Lowest level of a decomino with attractive walls

A · · B
C D E F
G H · ·
I J · ·

In the union of these 10 unit squares, a particle has the energy ∫|∇ψ|² + ∮αψ², so that ∂ψ/∂n + αψ = 0 on the boundary. Here α = −2 on every wall. Bound the lowest eigenvalue λ, in the continuum. Which shared edges matter most to the lower bound?

Bounds are rounded outwards (lower ones down, upper ones up). Gaps and losses come from the printed bounds.

A constant ψ gives λ ≤ (−2×18)/10 = −18/5. Along a straight run of squares, the energy per unit probability is at least the lowest level of an interval with the same length and end coefficients.

direction | runs | length | α at the ends | level ≥
along x | A, B | 1 | −2, −2 | −5.757
along x | CDEF | 4 | −2, −2 | −4.006
along x | GH, IJ | 2 | −2, −2 | −4.266
along y | ACGI | 4 | −2, −2 | −4.006
along y | BF | 2 | −2, −2 | −4.266
along y | DHJ | 3 | −2, −2 | −4.039
along y | E | 1 | −2, −2 | −5.757

No square's two runs are cheaper than B's, so slicing gives λ ≥ −10.023.

From above, try a piecewise bilinear ψ with these corner values:

 0  0  · 15 15
 0  0  0  1  2
 0  0  0  0  3
 0  0  0  ·  ·
 0  0  0  ·  ·

Summed over A to J, ∫|∇ψ|² = (0 + 1096 + 0 + 0 + 4 + 28 + 0 + 0 + 0 + 0)/6 = 188 and ∫ψ² = (0 + 2998 + 0 + 0 + 4 + 94 + 0 + 0 + 0 + 0)/36 = 86. The integral of ψ² is 1204/3 where α = −2. So λ ≤ −922/129 ≤ −7.147.

Hersch's method gives each shared edge its own number p, and adds p∫ψ² over that edge to the energy on one side and −p∫ψ² on the other, which changes nothing in total. Each square then separates into intervals with these Robin coefficients at their ends (α at walls), and λ is at least the lowest square's level. The table gives each interval's two coefficients and its ground state, with rounded constants and coordinates measured within the square, and adds up the exact levels, each rounded down.

square | x ends: ground state | y ends: ground state | level ≥
A | (−2, −2): cosh(2.40x − 1.2) | (2, −2): exp(2y) | −5.757 − 4.000 = −9.757
B | (−2, −2): cosh(2.40x − 1.2) | (2, −2): exp(2y) | −5.757 − 4.000 = −9.757
C | (−2, −1.9): cosh(2.36(1−x) − 1.1) | (1.9, −2): cosh(2.00y + 1.8) | −5.570 − 4.008 = −9.578
D | (1.9, −2.4): cosh(2.40x + 1.1) | (2.3, −2): sinh(1.99y + 1.3) | −5.783 − 3.980 = −9.763
E | (2.4, −2): sinh(1.99x + 1.2) | (−2, −2): cosh(2.40y − 1.2) | −3.973 − 5.757 = −9.730
F | (2, −2): exp(2x) | (−2, −2): cosh(2.40y − 1.2) | −4.000 − 5.757 = −9.757
G | (−2, −2): cosh(2.40x − 1.2) | (1.4, −1.9): cosh(1.91y + 0.93) | −5.757 − 3.660 = −9.417
H | (2, −2): exp(2x) | (1.9, −2.3): cosh(2.30y + 1.2) | −4.000 − 5.311 = −9.311
I | (−2, −1.2): cosh(2.18(1−x) − 0.62) | (−2, −1.4): cosh(2.22(1−y) − 0.74) | −4.766 − 4.928 = −9.694
J | (1.2, −2): cosh(2.02x + 0.68) | (−2, −1.9): cosh(2.36(1−y) − 1.1) | −4.073 − 5.570 = −9.643

Hence λ ≥ −9.763, set by D. Subdividing tightens this. Each row below uses the optimal p on its grid for the lower bound, and Rayleigh–Ritz with piecewise biquadratic functions for the upper one. Graded parts grow as 1:3:5:… from both ends.

parts per side | numbers p | functions | lower | upper | gap/(−upper) | time
1 | 11 | 59 | −9.757 | −9.643 | 1.2% | 9 ms
2 equal | 62 | 197 | −9.736 | −9.711 | 0.26% | 20 ms
4 graded | 284 | 713 | −9.7272 | −9.7216 | 0.058% | 50 ms
8 graded | 1208 | 2705 | −9.7247 | −9.7235 | 0.012% | 0.1 s
16 graded | 4976 | 10529 | −9.72400 | −9.72372 | 0.0029% | 0.7 s

The undivided squares give −9.757 with optimal p. Here one edge at a time is held at p = 0, a plain Neumann cut, and the others are re-optimized.

edge | size of its best p | λ ≥ | loss
A–C or B–F | 2.00 | −10.023 | 0.266
E–F | 2.01 | −9.768 | 0.011
D–E | 2.40 | −9.758 | 0.001
D–H | 2.40 | −9.757 | <0.001
C–D | 2.00 | −9.757 | <0.001
C–G or H–J | 1.96 | −9.757 | <0.001
G–H | 2.05 | −9.757 | <0.001
G–I | 1.44 | −9.757 | <0.001
I–J | 1.23 | −9.757 | <0.001